Boundary terms in a cluster bound for the extended Hubbard model on the stub chain at n = 5/9

Spin-½ electrons move on an infinite one-dimensional lattice with sites A, B and C in each cell. Each cell's bonds, with the far end's cell offset in brackets, are of two types:
  α (backbone): A–B, B–A(1), with t = 1, V = 1
  β (stubs): A–C, with t = 0.5, V = 0.5
Coordination numbers are 3 for A, 2 for B, and 1 for C.

  H = Σ_bonds [−t T_ij + V n_i n_j] + Σ_sites U d_i,

with T_ij = Σ_σ (c†_iσ c_jσ + h.c.), n_i = n_i↑ + n_i↓ and d_i = n_i↑ n_i↓. Here U = 2. There are n = 5/9 electrons per site, or 5/3 per cell, and e is the ground-state energy per site.

Take the cluster A0 B0 A1 B1 C1, with sites numbered 1 to 5 in that order. Sites are named by position, so B1 is site B of cell 1. Which equalities between the means of equivalent operators raise its lower bound on e most, once the weights of H's own terms are optimized?

Bounds are rounded outwards (lower ones down, upper ones up). Gaps and percentages come from the printed numbers.

Averaging a ground state over the lattice's symmetries keeps its energy and gives equivalent terms equal means. So if a cluster operator h has the same total coefficient, for each type of term, as one cell of H − μ Σ n_i, then 3e − (5/3)μ = ⟨h⟩, which is at least the lowest level λ of h over all sectors of particle number and Sᶻ. Each bound has its own best μ, and a cluster's means refer to a mixture of the lowest states of h with the right density. The cluster has the bonds α 12 23 34, β 35. Equal weights give
  h = −(2/3)(T_12 + T_23 + T_34) − 0.5 T_35 + (d_1 + d_2 + d_3 + d_4) + 2 d_5 + (2/3)(n_1 n_2 + n_2 n_3 + n_3 n_4) + 0.5 n_3 n_5 − μ[0.5(n_1 + n_2 + n_3 + n_4) + n_5],
and e ≥ −0.60467 at μ ≈ 0.05. The largest sector has 100 states. Some of the means that should agree are (uncertified)
  d_1 0.024, d_3 0.125;
  d_2 0.056, d_4 0.034;
  T_12 1.039, T_23 0.841, T_34 1.174;
  n_1 n_2 0.143, n_2 n_3 0.243, n_3 n_4 0.190;
  n_1 0.651, n_3 0.705;
  n_2 0.527, n_4 0.543.
The optimized weights, at μ = 0.35, round to
  h = −0.6 T_12 − 0.98 T_23 − 0.42 T_34 − 0.5 T_35 − 0.06 d_1 + 2.06 d_3 + 1.74 d_2 + 0.26 d_4 + 2 d_5 + 0.27 n_1 n_2 + 0.97 n_2 n_3 + 0.76 n_3 n_4 + 0.5 n_3 n_5 + 0.18 n_1 − 0.53 n_3 + 0.05 n_2 − 0.4 n_4 − 0.35 n_5.
With 0, 1, 2, … electrons the lowest levels are about 0.00, −1.57, −2.265, −2.265, −2.263, −2.17, −1.32, 0.29, 2.44, 7.37, 13.90. The proved minimum gives e ≥ [−2.26505 + 0.35 × 5/3]/3 ≥ −0.56058. A separate certificate, not shown, has less rounded coefficients, and its own minimum over all particle numbers gives −0.56044.

Upper bounds come from trial states. Uncorrelated sites, filled at random so as to minimize just the on-site terms, have energy 125/486. A Hartree–Fock state (local spins up to 0.22, a net spin of 0.06 per site) gives e ≤ −0.46714. Matrix-product states of bond dimension 16, 40 and 100 give e ≤ −0.49826, −0.50163 and −0.50218. A gap is the distance from a lower bound to −0.50218, relative to the energy 125/486 + 0.50218 ≈ 0.75938 gained over the uncorrelated sites.

If operators F and G are equivalent in the lattice, a multiple of F − G may be added to h, and the best one forces ⟨F⟩ = ⟨G⟩. We write S_i for the spin at i, X_ij = Σ_σ (c†_iσ c_jσ + h.c.) n_i,−σ, Y_ij = Σ_σ (c†_iσ c_jσ + h.c.)(n_i,−σ − n_j,−σ)², S_ij = ½ c†_i σ c_j + h.c. (σ being the Pauli matrices) and R_kij = c†_k↑ c†_k↓ (c_i↓ c_j↑ + c_j↓ c_i↑) + h.c. For the five types of operator whose means disagree most, among simple ones on up to three orbitals, imposing just the most violated relation gives
  T_45 − T_25, with mean 0.382: e ≥ −0.55258;
  n_2 T_45 − n_4 T_25, with mean 0.281: e ≥ −0.55362;
  n_3 T_45 − n_3 T_25, with mean 0.211: e ≥ −0.55343;
  Y_45 − Y_25, with mean 0.192: e ≥ −0.55672;
  X_45 − X_25, with mean 0.127: e ≥ −0.55831.
Each step below makes such trials and keeps the best, reoptimizing all coefficients. An arrow is a translation, and ~ another symmetry.
step | F | G | their sites | ⟨F⟩, ⟨G⟩ before | both after | lower bound | its rise as a share of the starting gap
1 | T_45 | T_25 | B1 C1 ~ B0 C1 | 0.881, 0.499 | 0.649 | −0.55258 | 13%
2 | S_2·S_5 | S_4·S_5 | B0 C1 ~ B1 C1 | −0.088, −0.120 | −0.096 | −0.55223 | 0.6%
3 | R_325 | R_345 | A1 B0 C1 ~ A1 B1 C1 | 0.257, 0.238 | 0.246 | −0.55183 | 0.7%
4 | n_1 T_23 | n_3 T_12 | A0 B0 A1 ~ A1 A0 B0 | 0.473, 0.458 | 0.458 | −0.55153 | 0.5%
5 | S_4·S_25 | S_2·S_45 | B1 B0 C1 ~ B0 B1 C1 | −0.079, −0.092 | −0.087 | −0.55136 | 0.3%
6 | X_34 | X_12 | A1 B1 → A0 B0 | 0.266, 0.257 | 0.264 | −0.55123 | 0.2%
7 | n_4 T_23 | n_2 T_34 | B1 B0 A1 ~ B0 A1 B1 | 0.393, 0.384 | 0.383 | −0.55112 | 0.2%
8 | X_23 | X_43 | B0 A1 ~ B1 A1 | 0.201, 0.194 | 0.199 | −0.55101 | 0.2%
9 | R_425 | R_245 | B1 B0 C1 ~ B0 B1 C1 | 0.078, 0.068 | 0.072 | −0.55092 | 0.2%
10 | X_23 | X_21 | B0 A1 ~ B0 A0 | 0.200, 0.196 | 0.199 | −0.55087 | 0.1%
11 | d_2 T_45 | d_4 T_25 | B0 B1 C1 ~ B1 B0 C1 | 0.012, 0.008 | 0.011 | −0.55081 | 0.1%
12 | S_3·S_25 | S_3·S_45 | A1 B0 C1 ~ A1 B1 C1 | −0.186, −0.190 | −0.188 | −0.55075 | 0.1%
13 | X_45 | X_25 | B1 C1 ~ B0 C1 | 0.174, 0.169 | 0.170 | −0.55074 | 0.02%

Optimizing the weights of H's terms imposes 8 relations and gives −0.56044. Whole families, with P_ij = c†_i↑ c†_i↓ c_j↓ c_j↑ + h.c., add to that:
family | more relations | lower bound | share of that gap closed
+ n_k T_ij | 6 | −0.55187 | 15%
+ T_ij | 1 | −0.55258 | 13%
+ n_k S_i·S_j | 6 | −0.55291 | 13%
+ R_kij | 6 | −0.55342 | 12%
+ S_i·S_j | 3 | −0.55443 | 10%
+ S_k·S_ij | 6 | −0.55469 | 10%
+ d_k T_ij | 6 | −0.55502 | 9.3%
+ X_ij | 8 | −0.55640 | 6.9%
+ Y_ij | 3 | −0.55658 | 6.6%
+ P_ij | 3 | −0.55882 | 2.8%
+ n_i d_j | 8 | −0.55891 | 2.6%
+ n_i n_j | 1 | −0.55910 | 2.3%
+ n_k n_i n_j | 1 | −0.55999 | 0.8%
+ d_k S_i·S_j | 6 | −0.56006 | 0.7%
+ d_i d_j | 3 | −0.56038 | 0.1%
+ the families on up to two orbitals together | 30 | −0.55125 | 16%
+ the families on up to three orbitals together | 67 | −0.55044 | 17%
The first eight families' largest mismatches at the optimized weights are n_2 T_45 0.444 against n_4 T_25 0.163; T_45 0.881 against T_25 0.499; n_4 S_2·S_5 −0.003 against n_2 S_4·S_5 −0.082; R_435 0.209 against R_235 0.117; S_2·S_5 −0.040 against S_4·S_5 −0.161; S_5·S_23 −0.132 against S_5·S_34 −0.234; d_2 T_45 0.028 against d_4 T_25 −0.006; X_45 0.262 against X_25 0.135.
The last row took 2 s from a warm start, and the 13 chosen relations reach 97% of its gain over their starting point.

The gap 0.04826 of the best bound splits among the terms of H by the difference of their uncertified means:
term | coefficient per site | mean in the bound | in the best trial state | part of the gap
T_ij on α bonds | −2/3 | 0.959 | 0.891 | 0.045
n_i n_j on α bonds | 2/3 | 0.186 | 0.189 | 0.002
T_ij on β bonds | −1/6 | 0.916 | 0.902 | 0.002
Four smaller terms, not listed, make up −0.001.

Result: −0.55044 ≤ e ≤ −0.50218, a gap of 6.4%. The lower bound comes from adding the families on up to three orbitals together, by a separate certificate that is not shown. The best mean-field energy found, −0.46714, is too high by 0.03504 to 0.08330.